Consistent marginals for the spin-(1, ½) XYZ chain with single-ion anisotropy

Each cell n ∈ ℤ has spins aₙ and bₙ of lengths 1 and ½ (ħ = 1), and

H = Σₙ [aˣₙbˣₙ + bˣₙaˣₙ₊₁ + 0.25 (aʸₙbʸₙ + bʸₙaʸₙ₊₁) + 1.5 (aᶻₙbᶻₙ + bᶻₙaᶻₙ₊₁) + 0.5 (aᶻₙ)²].

Bound the ground-state energy per cell, e, by requiring a cluster's density matrix to look translation invariant.

Gaps and percentages come from the printed, rounded numbers, unless stated otherwise.

On the consecutive sites a₁, b₁, a₂, b₂, a₃ (written a₁…a₃), sharing each term equally among its copies gives

K = (1/2) (aˣ₁bˣ₁ + aˣ₂bˣ₂ + bˣ₁aˣ₂ + bˣ₂aˣ₃) + (1/8) (aʸ₁bʸ₁ + aʸ₂bʸ₂ + bʸ₁aʸ₂ + bʸ₂aʸ₃) + (3/4) (aᶻ₁bᶻ₁ + aᶻ₂bᶻ₂ + bᶻ₁aᶻ₂ + bᶻ₂aᶻ₃) + (1/6) [(aᶻ₁)² + (aᶻ₂)² + (aᶻ₃)²],

whose translates add up to H. The sectors of K begin at −1.195231 for even parity of the number of steps down from all spins up and −1.149 for odd. So e ≥ −1.19524 (bounds are verified and rounded outwards). Averaged over translations, the true state has the same reduced density matrix (marginal) on a₁b₁a₂ and a₂b₂a₃, and minimizing ⟨K⟩ under that condition raises the bound to −1.18847. To see what matters, each row below requires one more operator to have the same mean on all its copies in the cluster. Each was picked for its gain and simplicity, from up to 13 tried at that step.

operator | copies' means in the previous optimal density matrix | e ≥ | part of the full gain so far | lost if only this row is dropped (from unrounded values)
aʸₙbʸₙ | −0.143, −0.103 | −1.19266 | 38% | 8%
bˣₙaˣₙ₊₁ | −0.203, −0.227 | −1.19174 | 52% | 36%
bᶻₙaᶻₙ₊₁ | −0.370, −0.385 | −1.19057 | 69% | 15%
aˣₙbˣₙ | −0.224, −0.212 | −1.19007 | 76% | under 0.1%
(aˣₙ)²bˣₙaˣₙ₊₁ | −0.199, −0.193 | −1.18994 | 78% | 9%
aʸₙbʸₙ(aᶻₙ₊₁)² | −0.115, −0.111 | −1.18959 | 83% | 9%
aˣₙaˣₙ₊₁ | 0.334, 0.345 | −1.18934 | 87% | 4%

The multipliers of these conditions add terms that cancel between translates. Rounded, they give the certificate

K′ = 0.5 aˣ₁bˣ₁ + 0.5 aˣ₂bˣ₂ + 0.78 bˣ₁aˣ₂ + 0.22 bˣ₂aˣ₃ + 0.4 aʸ₁bʸ₁ − 0.15 aʸ₂bʸ₂ + 0.125 bʸ₁aʸ₂ + 0.125 bʸ₂aʸ₃ + 0.75 aᶻ₁bᶻ₁ + 0.75 aᶻ₂bᶻ₂ + bᶻ₁aᶻ₂ + 0.5 bᶻ₂aᶻ₃ + 0.16 (aᶻ₁)² + 0.18 (aᶻ₂)² + 0.16 (aᶻ₃)² − 0.14 (aˣ₁)²bˣ₁aˣ₂ + 0.14 (aˣ₂)²bˣ₂aˣ₃ − 0.26 aʸ₁bʸ₁(aᶻ₂)² + 0.26 aʸ₂bʸ₂(aᶻ₃)² − 0.04 aˣ₁aˣ₂ + 0.04 aˣ₂aˣ₃.

The sectors of K′ begin at −1.18941 for even parity and −1.149 for odd. So e ≥ −1.18941. The last row's −1.18934 uses the multipliers before rounding, and the full −1.18847 uses all the conditions, in separate certificates.

Matrix-product states of bond dimension χ give e ≤ −1.161 (χ = 2), −1.1654 (χ = 4) and −1.1656 (χ = 8 to 32). The best product state found has −1.0000, so the correlation energy is about 0.1656. The table's three lower bounds impose no condition, equal means for the terms of H, and equal marginals. The gap from the third to −1.1656 is given relative to the correlation energy.

best cluster tried of each length | states | no condition | terms of H | marginals | gap | time
a₁b₁a₂ | 18 | −1.220 | −1.220 | −1.220 | 33% | 0.02 s
a₁…b₂ | 36 | −1.305 | −1.220 | −1.220 | 33% | 0.02 s
a₁…a₃ | 108 | −1.19524 | −1.1898 | −1.18847 | 14% | 0.05 s
a₁…b₃ | 216 | −1.227 | −1.181 | −1.177 | 6.9% | 0.3 s
b₁…b₄ | 432 | −1.261 | −1.181 | −1.1753 | 5.9% | 3 s

Hence −1.1753 ≤ e ≤ −1.1656. The lower bound comes from the marginals on b₁…b₄, by a separate certificate that is not printed. On b₁…b₄, operators outside H close 37% of the gap left at −1.181.

uncertified mean (a selection) | optimum on 5 spins | on 7 | trial state
aˣₙbˣₙ | −0.211 | −0.192 | −0.153
bˣₙaˣₙ₊₁ | −0.211 | −0.192 | −0.153
aʸₙbʸₙ | −0.122 | −0.117 | −0.114
bʸₙaʸₙ₊₁ | −0.122 | −0.117 | −0.114
aᶻₙbᶻₙ | −0.378 | −0.390 | −0.420
bᶻₙaᶻₙ₊₁ | −0.378 | −0.390 | −0.420
(aᶻₙ)² | 0.857 | 0.873 | 0.915
(aˣₙ)²bˣₙaˣₙ₊₁ | −0.188 | −0.162 | −0.103

The optimum has entropy under 0.01 bits on a₁…a₃ but 1.55 on a₁b₁a₂, a drop that no translation-invariant state can have. On b₁…b₄ the drop is 1.1 bits.

With coefficient g on O = (aᶻₙ)², equal marginals within a₁…b₃ and freshly optimized trial states with χ ≤ 16 give:

g | e ≥ | e ≤ | product state | gap | ⟨O⟩ at the optimum | in the trial state
0.25 | −1.4027 | −1.3980 | −1.2500 | 3.2% | 0.925 | 0.940
0.5 | −1.177 | −1.1656 | −1.0000 | 6.9% | 0.872 | 0.915
0.75 | −0.9827 | −0.9730 | −0.7500 | 4.3% | 0.608 | 0.539
1 | −0.8582 | −0.8538 | −0.6180 | 1.9% | 0.404 | 0.429
1.5 | −0.687 | −0.672 | −0.500 | 8.7% | 0.300 | 0.306